A biaxial molecular magnet of spin 33/2 in a field along its hard axis: bounds from sums of squares

A giant spin has the anisotropy D S_z² + E′(S_x² − S_y²), with D = −1 and E′ = 0.2, so that z is its easy axis and x its hard one. The Zeeman field is (40, 0, 0). On the 34 states of S = 33/2, with [S_x, S_y] = iS_z,
H = 0.2 S_x² − 0.2 S_y² − S_z² − 40 S_x.
Bound the lowest eigenvalue E.

Bounds are rounded outwards (lower ones down, upper ones up). Gaps and percentages come from the printed numbers, unless stated otherwise.

A coherent state along the unit vector n has ⟨S_x²⟩ = 264 n_x² + 8.25, so ⟨H⟩ = 52.8 n_x² − 52.8 n_y² − 264 n_z² − 660 n_x − 8.25. At n = (1, 0, 0), E ≤ −615.45. At the unrounded minimum the curvatures of ⟨H⟩/S are 1.600 and 27.20, so harmonic fluctuations would lower its −615.450 by (√27.20 − √1.600)²/4, to −619.352 (uncertified). With m the projection on the unrounded best n, the states m = 31/2 and 29/2 lie 14.4 and 30.4 above m = 33/2, and |⟨33/2|H|29/2⟩| ≈ 9.19. Mixing m ≥ 29/2 gives E ≤ −618.012, m ≥ 25/2 gives E ≤ −618.560, m ≥ 17/2 gives E ≤ −618.662 and m ≥ 1/2 gives E ≤ −618.663.

Berezin–Lieb. H is an integral over coherent-state projectors, which resolve the identity, of a function found by S_x → 17.5 n_x and S_x² → 17.5·18 n_x² − 8.75. So E is at least that function's minimum on the sphere. The function is 63 n_x² − 63 n_y² − 315 n_z² − 700 n_x + 8.75. Adding 315 (n² − 1) and completing squares, E ≥ 8.75 − 315 − 350²/378 ≥ −630.33.

Real squares. Adding 1 times the Casimir S_x² + S_y² + S_z² = 288.75 gives H + 288.75 = 1.2 S_x² + 0.8 S_y² − 40 S_x. Completing each square, E ≥ −288.75 − 20²/1.2 ≥ −622.09. Equality would need the sharp values S_x ≈ 16.7 and S_y = 0, against ΔS_y ΔS_z ≥ |⟨S_x⟩|/2 ≈ 8.35.

Complex squares are positive too, and bring in the commutators:
A = 1.248 S_x − 19.9, A†A = 1.557504 S_x² − 49.6704 S_x + 396.01,
B = 0.048 S_z − 0.2 iS_y, B†B = 0.04 S_y² + 0.002304 S_z² − 0.0096 S_x.
With 1.048 times the Casimir,
H + 302.61 = 1.248 S_x² + 0.848 S_y² + 0.048 S_z² − 40 S_x = A†A/1.248 + B†B/0.048 + r S_y² − 19.9²/1.248,
where r = 0.848 − 0.2²/0.048 ≈ 0.015 > 0. So E ≥ −302.61 − 19.9²/1.248 ≥ −619.93.

Diagonalization gives E ≤ −618.66302, which is about 3.21 below the best coherent state's −615.450. Gaps are shares of that 3.21. The ground state's unrounded moments give ⟨A†A/1.248⟩ ≈ 0.86, ⟨B†B/0.048⟩ ≈ 0.36 and ⟨r S_y²⟩ ≈ 0.045. The harmonic estimate is too low by 21%. The best sums of squares of polynomials of degree d in the spin give these bounds, beside the (uncertified) moments of their dual solutions. Each row has its own certificate, which isn't printed, so d = 1 can beat the rounded squares above.
d | operators | E ≥ | gap | ⟨S_x²⟩ | ⟨S_y²⟩ | ⟨S_z²⟩ | ⟨S_x⟩ | time
1 | 4 | −619.89725 | 38% | 253.73 | 1.92 | 33.10 | 15.93 | 30 ms
2 | 9 | −618.66442 | 0.044% | 263.86 | 3.07 | 21.82 | 16.23 | 70 ms
3 | 16 | −618.66303 | 0.00031% | 263.89 | 3.07 | 21.79 | 16.23 | 0.2 s
exact | – | −618.66303 | – | 263.89 | 3.07 | 21.79 | 16.23 | –

For other spins, with the linear terms multiplied by S/16.5, the energy, that scale and each method's gap are below. The row S = 33/2 uses the figures above, and the others unrounded ones.
S | E ≤ | scale | Berezin–Lieb | real squares | d = 1 | d = 2
4 | −38.44 | 0.462 | 944% | 247% | 114% | ≤0.01%
8 | −148.40 | 1.25 | 546% | 156% | 64% | 0.026%
33/2 | −618.66 | 3.21 | 363% | 107% | 38% | 0.044%
33 | −2449.45 | 7.45 | 276% | 79% | 25% | 0.048%
66 | −9744.98 | 16.6 | 228% | 62% | 16% | 0.043%